Borromean windows of AABC and its parts, in Yukawa wells

Particles move in the three-dimensional continuum at zero total momentum, with H = Σkᵢpᵢ² + gΣxᵢⱼ v(rᵢⱼ), p = −i∇ and v(r) = −exp(−r)/r. Here k = ħ²/2m is 1 for A, 1 for B and 1/10 for C, and x is 0 for AA, 1 for AB, 0.47 for AC and 0 for BC. Like particles are bosons. For AAB, AAC, ABC and AABC, numbered as written, bound the critical g above which H has negative spectrum. Which can be bound while none of their parts is?

Bounds are rounded outwards (lower ones down, upper ones up), which can only narrow a proved window. The table's ratios come from the printed bounds, and are also rounded outwards.

Counting nodes at zero energy shows that p² + gv first binds at g₀ ∈ [1.6798, 1.6799]. So a pair binds at g₀(kᵢ + kⱼ)/x, which is in [3.359, 3.360] for AB and [3.931, 3.932] for AC.
If the kinetic energy T is at least Σaᵢⱼpᵢⱼ², with each pᵢⱼ conjugate to rᵢⱼ, then H ≥ 0 for g ≤ g₀ min(a/x). The naive shares (kᵢ + kⱼ)/(number of bodies − 1) drop each pair's overall motion, and Hall and Post's (kᵢ + kⱼ)(mᵢ + mⱼ)/Σm do not. Better still, take a simplex with squared edges Dᵢⱼ, put (Dⱼₗ − Dᵢₗ)/2Dᵢⱼ of each spectator's pₗ into pᵢⱼ, match T whenever pᵢ = −pⱼ and the rest vanish, and tune D until a is nearly proportional to x. Shares and their equations are exact rationals, used unrounded, and decimals of a/x are rounded down. In the other direction, a trial state has negative energy above g = ⟨T⟩/⟨−Σxv⟩.

AAB. For AB, the naive a/x = 1 gives 1.679, and Hall and Post's 4/3 gives 2.239. Edges D₁₂ = 38 and D₁₃ = 26 give p₁₂ = (p₁ − p₂)/2 and p₁₃ = (p₁ − p₃)/2 − (3/13)p₂. Matching needs
a₁₂ + (361/338) a₁₃ = 2
(1/4) a₁₂ + (725/676) a₁₃ = 2
so T = (4/363) p₁₂² + (676/363) (p₁₃² + p₂₃²). Now a/x ≥ 1.862, and nothing binds up to 3.127. A Gaussian with ⟨r²⟩ ≈ (5.93, 4.05) has ⟨T⟩ ≤ 2.075 and ⟨Σxv⟩ ≤ −0.4102, so its energy is negative from g = 5.059.

AAC. For AC, the naive a/x = 55/47 gives 1.965, and Hall and Post's 2.145 gives 3.603. Edges D₁₂ = 61 and D₁₃ = 32 give p₁₂ = (p₁ − p₂)/2 and p₁₃ = (p₁ − p₃)/2 − (29/64)p₂. Matching needs
a₁₂ + 1.8169 a₁₃ ≈ 2
(1/4) a₁₂ + 1.0022 a₁₃ ≈ 1.1
so T ≈ 0.01060 p₁₂² + 1.095 (p₁₃² + p₂₃²). Now a/x ≥ 2.329, and nothing binds up to 3.912. A Gaussian with ⟨r²⟩ ≈ (7.73, 4.05) has ⟨T⟩ ≤ 1.221 and ⟨Σxv⟩ ≤ −0.1927, so its energy is negative from g = 6.337.

ABC. For AB and AC, the naive a/x = (1, 55/47) gives 1.679, and Hall and Post's (1/3, 2.145) gives only 0.559. Edges D₁₂ = 30, D₁₃ = 26 and D₂₃ = 35 give p₁₂ = (p₁ − p₂)/2 + (3/20)p₃, p₁₃ = (p₁ − p₃)/2 + (5/52)p₂ and p₂₃ = (p₂ − p₃)/2 − (2/35)p₁. Matching needs
a₁₂ + 0.1631 a₁₃ + 0.3104 a₂₃ ≈ 2
0.1225 a₁₂ + a₁₃ + 0.1961 a₂₃ ≈ 1.1
0.4225 a₁₂ + 0.3554 a₁₃ + a₂₃ ≈ 1.1
so T ≈ 1.856 p₁₂² + 0.8714 p₁₃² + 0.006145 p₂₃². Now a/x ≥ (1.855, 1.854), and nothing binds up to 3.114. A Gaussian with ⟨r²⟩ ≈ (4.18, 3.80, 5.02) has ⟨T⟩ ≤ 1.518 and ⟨Σxv⟩ ≤ −0.3011, so its energy is negative from g = 5.042.

AABC. For AB and AC, the naive a/x = (2/3, 0.7801) gives 1.119, and Hall and Post's (4/13, 1.980) gives only 0.516. Edges D₁₂ = 103, D₁₃ = 84, D₁₄ = 66 and D₃₄ = 72 give p₁₂ = (p₁ − p₂)/2, p₁₃ = (p₁ − p₃)/2 − (19/168)p₂ + (1/28)p₄, p₁₄ = (p₁ − p₄)/2 − (37/132)p₂ − (1/11)p₃ and p₃₄ = (p₃ − p₄)/2 − (1/8)(p₁ + p₂). Matching needs
a₁₂ + 0.7518 a₁₃ + 1.2177 a₁₄ ≈ 2
(1/4) a₁₂ + 1.1497 a₁₃ + 0.3850 a₁₄ + (25/64) a₃₄ ≈ 2
(1/4) a₁₂ + 0.2377 a₁₃ + 1.0483 a₁₄ + (9/64) a₃₄ ≈ 1.1
0.5740 a₁₃ + 0.3347 a₁₄ + a₃₄ ≈ 1.1
so T ≈ 0.01359 p₁₂² + 1.499 (p₁₃² + p₂₃²) + 0.7057 (p₁₄² + p₂₄²) + 0.003299 p₃₄². Now a/x ≥ (1.499, 1.501), and nothing binds up to 2.518. A Gaussian with ⟨r²⟩ ≈ (5.44, 4.37, 3.54, 3.80) has ⟨T⟩ ≤ 2.449 and ⟨Σxv⟩ ≤ −0.5997, so its energy is negative from g = 4.084.

Sums of correlated Gaussians (their number and time in brackets) give upper bounds. A cluster also has negative spectrum once any part of it does, which gives the better upper bound 3.932 for AAC (from AC) and 3.360 for ABC (from AB). The last column is the critical g relative to the g at which one of the cluster's pairs first binds, so it is at most 1.
cluster | critical g ≥ | ≤, small basis | ≤, large basis | ratio
AAB | 3.127 | 3.401 (8, 0.1 s) | 3.341 (32, 0.8 s) | [0.930, 0.995]
AAC | 3.912 | 3.951 (8, 0.1 s) | 3.938 (32, 0.7 s) | [0.994, 1.000]
ABC | 3.114 | 3.390 (8, 0.1 s) | 3.370 (32, 0.5 s) | [0.926, 1.000]
AABC | 2.518 | 3.144 (10, 0.2 s) | 3.096 (48, 3.9 s) | [0.749, 0.922]
AAB is bound with no bound part for 3.341 < g ≤ 3.359. For AAC no window below the pair's 3.931 is proved. For ABC no window below the pair's 3.359 is proved. AABC is bound with no bound part for 3.096 < g ≤ 3.114.